Free energy of the spin-½ Heisenberg antiferromagnet on the dice lattice with two types of bond at T = 6

The infinite dice lattice has sites A, B and C in each cell (x,y). With a bare letter meaning cell 0, the bonds of type 1 are the translates of A–B, A–B(−1,0) and A–B(0,−1); those of type 2 are the translates of B–C, B–C(−1,0) and B–C(0,−1). Each site has Pauli matrices σ = (X, Y, Z), and H is the sum of σᵢ·σⱼ over bonds of type 1 and 2 σᵢ·σⱼ over bonds of type 2. Bound f = −T ln tr e^(−H/T) per site.

Bounds are rounded outwards (lower ones down, upper ones up). Gaps and their scale Δ come from the printed numbers, and Δ is rounded up.

Cover the lattice with copies of a tile of N sites. The product of their Gibbs states gives Nf ≤ −T ln tr e^(−H_tile/T) + ⟨cut bonds⟩ (Gibbs–Bogoliubov). For a lower bound, put bonds related by H's symmetries in one class, and divide each coupling in the tile by the share of its class that the tiles keep. H is then the mean of that tiling's symmetric images, and as f is concave in H, Nf is at least the scaled tile's free energy.

The tile 1 = A, 2 = B, 3 = C has these levels.
total spin 1/2: −3 − 2√3, −3 + 2√3
total spin 3/2: 3
The trace is 2e^(1.07735) + 2e^(−0.0774) + 4e^(−1/2) ≈ 10.151, and the cut bonds average zero, so f ≤ −4.6351. Scaling 1–2, 2–3 by 3 makes the trace 2e^(3.232051) + 2e^(−0.2321) + 4e^(−3/2) ≈ 53.1414, so f ≥ −7.9460.

These are the bounds from the tiles found to keep the most squared coupling, with times that leave out that search.
N | bonds kept | f ≥ | f ≤ | time
3 | 2 of 6 | −7.9460 | −4.6351 | 0.01 s
6 | 6 of 12 | −6.6228 | −4.8415 | 0.02 s
9 | 11 of 18 | −6.1603 | −5.0277 | 0.06 s
12 | 16 of 24 | −6.0355 | −5.0424 | 3 s

Now order the sites by y, then x, then letter. Give each a shield, a few earlier sites, and let h be its bonds to earlier sites. By strong subadditivity, f is at least the mean over sites of ⟨h⟩ − T[S(site and shield) − S(shield)]. Each term alone is at least −T ln λmax(R), where R is e^(−h/T) traced over the site.
A has the earlier neighbours B(−1,0), B(0,−1), and R has eigenvalues 2.000, 2.254 (×3). Its shield then grows by C(−1,0), C(0,−1), C(1,−1), B(1,−1).
B has the earlier neighbours A, C(−1,0), C(0,−1), and R has eigenvalues 2.094 (×2), 2.723 (×2), 3.641 (×4). Its shield then grows by C(1,−1), B(1,−1), C(2,−1).
C has the earlier neighbour B, and R = 2.434. Its shield then grows by C(1,−1), C(2,−1), C(−1,0), B(2,−1), B(1,−1).
So −2 ln(2.254 × 3.641 × 2.434) gives f ≥ −5.99. The Markov entropy decomposition instead minimizes that mean over density matrices that agree wherever their images under H's symmetries overlap, with shields grown to k sites. Its gap to the best tiling's f ≤ −5.0424 is given relative to Δ = 1.38, the most that the best lower bound lets f lie below −T ln 2.
k | unknown averages | f ≥ | gap/Δ | time
1 | 8 | −5.9382 | 65% | 0.2 s
2 | 9 | −5.7634 | 52% | 0.2 s
3 | 19 | −5.6939 | 47% | 0.3 s
4 | 57 | −5.5981 | 40% | 0.5 s
5 | 262 | −5.5492 | 37% | 2 s
6 | 935 | −5.5361 | 36% | 13 s

These are some uncertified averages in the density matrices that attain those bounds, with a dash where none of them holds the sites.
average | k = 1 | k = 2 | k = 6
⟨XX⟩ on A, B | −0.287 | −0.280 | −0.201
⟨XX⟩ on B, C | −0.437 | −0.398 | −0.354
⟨ZZ⟩ on B(−1,0), B(0,−1) | 0.333 | 0.333 | 0.119
⟨ZZ⟩ on A, C(−1,0) | 0.300 | 0.268 | 0.098
⟨ZZ⟩ on C(−1,0), C(0,−1) | 0.333 | 0.179 | 0.101
⟨ZZ⟩ on B, C(1,−1) | – | −0.363 | −0.073

With translations as the only lattice symmetry, k = 4 gives −5.6094. For comparison, the high-temperature series −T ln 2 − (15/2)T⁻¹ − 9T⁻² + (153/4)T⁻³ is no bound. It is set beside the bounds on f here.
T | k = 4 ≥ | tiles ≤ | series
24 | −16.976 | −16.852 | −16.961
12 | −9.019 | −8.762 | −8.983
6 | −5.599 | −5.042 | −5.482
3 | −4.701 | −3.617 | −4.163
3/2 | −4.703 | −3.188 | 1.294